The Hartree–Fock weight in 1,3-azaborine, from energy moments

1,3-Azaborine, C₄H₆BN, is the planar ring NH–CH–BH–CH–CH–CH, numbered 1 to 6 in that order. The ring atoms lie on a circle in the yz plane, with z pointing from its centre to N1 and numbers increasing from +z towards +y, and outside bonds are radial. It has N1–C2 = 1.35, C2–B3 = 1.51, B3–C4 = 1.52, C4–C5 = 1.40, C5–C6 = 1.40, C6–N1 = 1.35, N–H = 1.01, C–H = 1.09 and B–H = 1.19 Å. Ĥ is the Coulomb Hamiltonian of 6 π electrons (36 more are frozen) in 6 orbitals: π₁² π₂² π₃² of Hartree–Fock (RHF) in cc-pVDZ, and the 3 virtual π combinations closest to the STO-3G space. Its rounded integrals define a finite-basis problem, not the continuum one. Energies are in mEh, with totals counted from E(RHF) = −234.091 Eh. The Fock levels are π₁ −574 (58% on N1), π₂ −376 (45% on C5), π₃ −274 (30% on C2), π₄ 186 (28% each on C2 and C4), π₅ 270 (34% on C5) and π₆ 463 (37% on B3). Percentages are uncertified weights of orbitals on atoms and, below, of vectors in excitations i → a of the RHF determinant (only the largest are listed).

ψ is the lowest of 175 ¹A′ states (in Cs), with energy E₀. Bound w = |⟨Φ|ψ⟩|², for the RHF determinant Φ, from its Lanczos coefficients a_k (diagonal) and b_k, which encode its energy moments, and a sharp floor under the second level. Bounds are rounded outwards. Widths are taken from the printed bounds; other table entries, intermediate steps and diagnostics use unrounded values.

As exceptions, (V/D)², the share of the variance and the share of the slack come from the printed numbers.

The second ¹A′ level (44% π₃ → π₄), rounded down, is β = 200. A verified Cholesky factorization of Ĥ − β plus a rank-one term proves that only ψ lies below it (this step needs the whole matrix, and is not timed below). So w is Φ's whole weight below 200. These are the heaviest excitations in ψ, each with the norm V and mean energy D of its part of ĤΦ, and the first-order weight (V/D)² (all uncertified):
excitation | coupling V | energy D | (V/D)² | weight in ψ
π₃² → π₄² | 80 | 517 | 0.024 | 0.017
π₂ π₃ → π₄ π₅ | 79 | 756 | 0.011 | 0.0094
π₂ π₃ → π₄ π₆ | 46 | 901 | 0.0026 | 0.0054
π₁ π₃ → π₄ π₅ | 45 | 854 | 0.0028 | 0.0048
π₃² → π₅² | 58 | 694 | 0.0070 | 0.0047

Their V² make up 43% of the variance, b₁² = 215.86². With a₁ = 0, Cantelli's inequality gives w ≥ 200²/(200² + 215.86²) ≈ 0.461. Next, a₂ = 843.99, so the Ritz values are 421.995 ∓ √(421.995² + 215.86²) = −52.00 and 895.99. As E₀ is below the first, averaging (Ĥ − 895.99)² in Φ gives w ≤ (215.86² + 895.99²)/947.99² ≈ 0.946 (Gauss). For the other side, the pivots of the Lanczos matrix minus β start from d₁ = −200, with d₂ = 843.99 − 200 + 215.86²/200 = 877.0. Closing the chain with a* = β + b₂²/d₂ = 200 + 350.19²/877.0 = 339.8 makes β an eigenvalue, with the levels −74.8, 200 and 1058.6 (Gauss–Radau) and the lowest eigenvector (1, −0.3465, 0.2926). No spectrum with these moments has less weight below β (Chebyshev–Markov–Stieltjes), so w ≥ 1/(1 + 0.3465² + 0.2926²) ≈ 0.829.

Repeating this for 8 steps (0.6 ms to find a_k and b_k), the lowest levels also enclose E₀ (Lehmann, Ritz). The last column uses the uncertified w = 0.92624:
k | a_k | b_k | d_k | a* | E₀ ≥ | E₀ ≤ | w ≥ | w ≤ | width/(1 − w)
1 | 0 | 216 | −200 | −33 | −233.0 | 0 | 0.461 | 1 | 7.3
2 | 844 | 350 | 877 | 340 | −74.8 | −52.0 | 0.829 | 0.946 | 1.6
3 | 1419 | 560 | 1079 | 490 | −60.6 | −56.9 | 0.907 | 0.932 | 0.34
4 | 1599 | 798 | 1108 | 775 | −58.70 | −57.77 | 0.9204 | 0.9281 | 0.10
5 | 2142 | 870 | 1367 | 754 | −58.21 | −57.97 | 0.9246 | 0.9269 | 0.031
6 | 1884 | 861 | 1130 | 856 | −58.102 | −58.034 | 0.92568 | 0.92645 | 0.010
7 | 2030 | 642 | 1173 | 551 | −58.066 | −58.052 | 0.92611 | 0.92629 | 0.0024
8 | 1672 | 705 | 1121 | 643 | −58.0584 | −58.0554 | 0.926208 | 0.926252 | 0.00060

At k = 3, 77% of the slack is in the lower bound, whose spectrum puts 0.037 at 200. The true second level has 1.8×10⁻⁸, and the heaviest excited levels have 0.0093 at 422 (23% π₃² → π₄²), 0.011 at 686 (20% π₁ π₃ → π₄ π₅) and 0.0067 at 697 (15% π₂ π₃ → π₅²), uncertified. Lowering β to 71 or −6 would leave w ≥ 0.857 or 0.636. Knowing E₀ = −58.06 would give Eckart's w ≥ 200/258.06 ≈ 0.775, and Gordon's w ≤ 1/(1 + (58.06/215.86)²) ≈ 0.933, and then [0.911, 0.928] at k = 2, [0.9238, 0.9266] at k = 3 and [0.92562, 0.92633] at k = 4.